Is there a gap in a chain of 3 species with biased exchange?

Each site of an infinite chain has the states |0⟩, |1⟩, |2⟩, and H = Σhᵢ, where hᵢ acts on 2 consecutive sites as P₁ + P₂ + P₃ + (1/4)P₄, with orthogonal projectors on
P₁: |01⟩ − 3|10⟩
P₂: 2|02⟩ − 3|20⟩
P₃: 2|12⟩ − 3|21⟩
P₄: the span of |11⟩, |22⟩
Bound Δ, the infimum of the positive spectrum over all finite defects and domain walls between zero-energy states.

All bounds are rounded outwards (lower ones down, upper ones up). The percentage width comes from the printed bounds, as does the percentage after “at least”, which is rounded down.

The moves conserve the counts N(1) and N(2). Up to period 3, the repeating pattern on which no term acts is 0.

Upper bounds. H maps a finite defect in such patterns only to other shapes and positions of it, and any positive level among these is at least Δ (z is the Bloch phase per step, tried at ±1). A search of hundreds of defects for low levels gave these examples:
- …000 1 000… only hops, in steps of 1. On it 10H = 10 − 3z − 3z⁻¹. At z = 1 this is 2/5.
- …000 2 000… only hops, in steps of 1. On it 13H = 13 − 6z − 6z⁻¹. At z = 1 this is 1/13.

On 3 sites, h₁+h₂ splits the strings on which it acts into connected classes:
001 010 100: [[1,−3,0], [−3,10,−3], [0,−3,9]]/10, eigenvalues 0, 7/10, 13/10
002 020 200: [[4,−6,0], [−6,13,−6], [0,−6,9]]/13, eigenvalues 0, 7/13, 19/13
011 101 110: [[7,−6,0], [−6,20,−6], [0,−6,23]]/20, characteristic polynomial 400x³ − 1000x² + 689x − 107, eigenvalues 0.219, 0.863, 1.42
012 021 102 120 201 210: [[53,−60,−39,0,0,0], [−60,130,0,0,−60,0], [−39,0,157,−60,0,0], [0,0,−60,130,0,−60], [0,−60,0,0,103,−39], [0,0,0,−60,−39,207]]/130, eigenvalues 0, 7/13 (×2), 19/13 (×2), 2
022 202 220 (and 2 more with this spectrum): [[29,−24,0], [−24,52,−24], [0,−24,49]]/52, characteristic polynomial 2704x³ − 6760x² + 4325x − 557, eigenvalues 0.172, 0.770, 1.56
111 (and 1 more with this spectrum): 1/2

A short certificate, checked exactly, is M = {h₁,h₂} + ΣᵢΣ_P aᵢ(P) g(P) Pᵢ ≥ 0, where h = Σg(P) P:
projector | g | a₁, a₂ | g − Σa
P₁, P₂ | 1 | 0.6, 0.38 | 0.02
P₃ | 1 | 0.49, 0.49 | 0.02
P₄ | 1/4 | 0.115, 0.115 | 0.02
The anticommutators have total weight 1 at distance 1, as in H², and farther terms commute and have products ≥ 0. So the translates of M add up to at most H² − 0.02H, and Δ ≥ 0.02.

Lower bounds. Let εₘ be the least nonzero level of m consecutive terms with open ends. Terms more than 1 apart commute, so their products are ≥ 0, and ‖h‖ ≤ 1. Squaring the block and adding its translates, as Knabe did, then gives Δ ≥ (mεₘ − 1)/(m − 1), which no length below makes positive. More flexibly, a semidefinite program makes Σᵢⱼhᵢhⱼ/(m − |i − j|) − γΣhᵢ/m + Y⊗1 − 1⊗Y ≥ 0 on the block, where Y acts on the excited states of m − 1 terms, within each class of strings that they connect. Over all translates Y cancels and only distant products are missing, so H² ≥ γH and Δ ≥ γ.
m | largest matrix | εₘ ≥ | in the class of | unknowns in Y | γ | seconds
2 | 6 | 0.1717 | 022 | 5 | 0.0769230 | 0.05
3 | 12 | 0.1372 | 0022 | – | not run | 0.01
4 | 30 | 0.1189 | 00022 | – | not run | 0.03
5 | 90 | 0.1081 | 000022 | – | not run | 0.06
6 | 210 | 0.1011 | 0000022 | – | not run | 0.2

What mattered at m = 2. Each version of that inequality is limited by a worst block state (uncertified), whose products at distance 0, 1, … add up to about the best γ, in units of its energy.
version | % of its energy in the leading parts of h | products by distance | γ
Y = 0 | P₄: 86, P₃: 9, P₂: 5 | 0.3558, −0.3349 | 0.0208
full | P₂: 100 | 1.0000, −0.9231 | 0.0769230

So 0.0769230 ≤ Δ ≤ 1/13, a width of under 0.001% of the upper bound. The level ε₆ exceeds Δ by at least 31%.